Two strictly correlated electrons in a triple dot

In the continuous plane, the density ρ is a sum of normalized Gaussians ∝ exp(−a|r − R|²) with centres R on the z axis: weight 0.25 with a = 1 at z = 0, weight 1.5 with a = 4 at z = 2.5 and weight 0.25 with a = 1 at z = 4.5. At distance d the two electrons repel with 1/d. V is the least mean repulsion of any plan, a joint distribution of their positions with density ρ.

Bounds on V are rounded outwards (lower ones down, upper ones up). Percentages come from the printed numbers.

Let s be the distance from the z axis. Each electron has ⟨z⟩ = 2.438, a variance of 1.50 in z, and ⟨s²⟩ = 0.219. The mean d² is at most 4(1.50 + 0.219), which would need a fixed centre of mass. As 1/d is falling and convex in d², V ≥ 0.381, which misses by 42% of V (in percentages, the best upper bound below stands for V). Independent electrons would repel by 1.64 (uncertified).

Putting them on opposite sides of the axis keeps ρ and maximizes d² = (z − z′)² + (s + s′)², which leaves a transport problem in the half-plane of (z, s). On a mesh, a plan that pairs cells gives an upper bound. A bilinear Kantorovich potential with u(r) + u(r′) ≤ 1/d everywhere gives V ≥ ∫ρu. Both allow for the curvature of 1/d, at most 2/d³, inside the cells, and for the density beyond the mesh.
cells | V ≥ | V ≤ | gap/V | time
18×6 | 0.507 | 0.695 | 28% | 0.3 s
30×10 | 0.627 | 0.670 | 6.5% | 0.4 s
48×16 | 0.6505 | 0.6630 | 1.9% | 3 s
72×24 | 0.6562 | 0.6610 | 0.73% | 19 s
108×36 | 0.65819 | 0.66010 | 0.29% | 130 s

Moving the dots, with their shapes fixed (72×24 cells):
centres | V ≥ | V ≤
0, 0.625, 1.125 | 0.8848 | 0.8900
0, 1.25, 2.25 | 0.7969 | 0.8018
0, 3.75, 6.75 | 0.5881 | 0.5935

The rest is uncertified, from the finest mesh. For an electron at a given z, the table has the density per unit length, the mean number to its left, its partner's mean position and distance, u on and off the axis, and half the Hartree potential on the axis, which an independent partner would give. Only the potentials' slopes are comparable.
z | per length | number to the left | partner's z | distance | u, s = 0 | u, s = 0.4 | ½v_H
−0.5 | 0.11 | 0.06 | 2.6 | 3.2 | −0.355 | −0.358 | 0.47
0 | 0.14 | 0.13 | 2.6 | 2.8 | −0.294 | −0.300 | 0.55
0.5 | 0.11 | 0.19 | 2.7 | 2.4 | −0.212 | −0.221 | 0.61
1 | 0.05 | 0.23 | 2.7 | 1.9 | −0.091 | −0.108 | 0.70
1.5 | 0.05 | 0.25 | 2.8 | 1.4 | 0.114 | 0.071 | 0.96
2 | 0.63 | 0.37 | 2.9 | 1.1 | 0.491 | 0.368 | 1.84
2.5 | 1.70 | 1.00 | 1.9 | 2.5 | 0.685 | 0.589 | 2.78
3 | 0.64 | 1.64 | 2.1 | 1.1 | 0.503 | 0.378 | 1.85
3.5 | 0.08 | 1.77 | 2.2 | 1.5 | 0.127 | 0.083 | 1.00
4 | 0.11 | 1.81 | 2.3 | 1.9 | −0.081 | −0.099 | 0.74
4.5 | 0.14 | 1.87 | 2.3 | 2.3 | −0.207 | −0.217 | 0.63
5 | 0.11 | 1.94 | 2.4 | 2.7 | −0.294 | −0.299 | 0.52

The plan has a correlation coefficient of −0.14 along the axis and −0.55 across it. Its mean d² is 4.083, against the limit of 6.88, and d has mean 1.835 and spread 0.85. With 0.24 electrons below z = 1.25, both lie on one side of it with probability 0.76; the least possible is 0.76, and independence gives 0.79.